Lower bounds from spin-reflection positivity for a star with 5 arms in the attractive Hubbard model

The six sites have one orbital each, and the five bonds are 1–2, 1–3, 1–4, 1–5 and 1–6. The Hamiltonian is H = −t Σ hᵢⱼ + U Σ nᵢ↑nᵢ↓, where hᵢⱼ = Σσ (c†ᵢσ cⱼσ + h.c.) hops along a bond. Here t = 1 and U = −3, so energies are in units of t.

E(N) is the lowest energy of this finite lattice model with N electrons. We certify E(6) and its even neighbours.

Bounds are rounded outwards (lower ones down, upper ones up), unless marked ≈. Differences and percentages come from the printed numbers.

Every multiplet of 6 electrons has a state with three of each spin. Its amplitudes form a 20×20 matrix W, indexed by the up and down occupations a and b. H acts as L(W) = TW + WT + D∘W, where T is the one-body operator for three spinless fermions, ∘ multiplies entries and D(a, b) = −3a·b. So D is minus a Gram matrix.

Replacing a Hermitian W by |W| can't raise that term and changes no other, so some lowest state has W₀ ⪰ 0 (Lieb). If W ≻ 0 and L(W) ⪰ eW, then E(6) tr(W₀W) = tr(W₀L(W)) ≥ e tr(W₀W). This matrix form of Barta's bound needs only 20×20 factorizations for 400 amplitudes. The one-electron levels are ±2.236 and 0 (four times). W = 1 has L(W) = 2T − 9, so the lowest three give e ≈ 2×(−2.236) − 9 = −13.472. The best determinant found gives −11.05617 and a converged Lanczos vector −11.75174. Errors below are measured from the latter, as shares of the correlation energy between the two, 0.69557.

The matrix exp(−βT) is a number-projected BCS state, and multiplying its entries by exp(−gD), a Gutzwiller factor, keeps it positive. With tr W² = 1 and δ = 10⁻⁷ added to the diagonal, the largest e and the Rayleigh quotient bracket E(6) (a dash is below −100):

β | g = 0 | g = 0.05 | g = 0.1 | g = 0.2 | g = 0.3
0.3 | [−12.23, −11.33] | [−12.33, −11.17] | [−12.44, −10.98] | [−12.63, −10.6] | [−12.8, −10.2]
0.5 | [−14.6, −11.687] | [−11.98, −11.63] | [−12.09, −11.52] | [−12.31, −11.18] | [−12.52, −10.78]
0.7 | [−29, −11.694] | [−14.4, −11.738] | [−11.89, −11.711] | [−12.11, −11.47] | [−12.33, −11.10]
1.5 | [–, −11.45] | [−23, −11.60] | [−14.8, −11.701] | [−11.86, −11.697] | [−12.07, −11.45]
3 | [–, −11.37] | [−28, −11.54] | [−17.5, −11.657] | [−12.62, −11.699] | [−12.02, −11.49]
10 | [–, −11.37] | [−28, −11.53] | [−17.6, −11.655] | [−12.65, −11.699] | [−12.02, −11.50]

The best lower bound here, at β = 1.5 and g = 0.2, errs by 16%, and the best upper bound, at β = 0.7 and g = 0.05, by 2.0%. The latter state's own lower bound is worse than that of W = 1.

After 3 Lanczos steps, W's eigenvalues begin 0.393, 0.393, 0.393, 0.393 and 0.393. With δ = 10⁻⁷ it proves −11.75175 ≤ E(6) ≤ −11.75174, in <0.01 s. Other sectors go the same way.

N | size of W | free electrons | E(N) ≥ | E(N) ≤ | E(N) − E(N − 2)
2 | 6 | −4.472 | −5.7518 | −5.7517 | –
4 | 15 | −4.472 | −8.7518 | −8.7517 | [−3.0001, −2.9999]
6 | 20 | −4.472 | −11.7518 | −11.7517 | [−3.0001, −2.9999]
8 | 15 | −4.472 | −14.7518 | −14.7517 | [−3.0001, −2.9999]
10 | 6 | −4.472 | −17.7518 | −17.7517 | [−3.0001, −2.9999]

So at N = 6 the next pair costs −0.0002 to 0.0002 more than the last, against 0.000 for free electrons.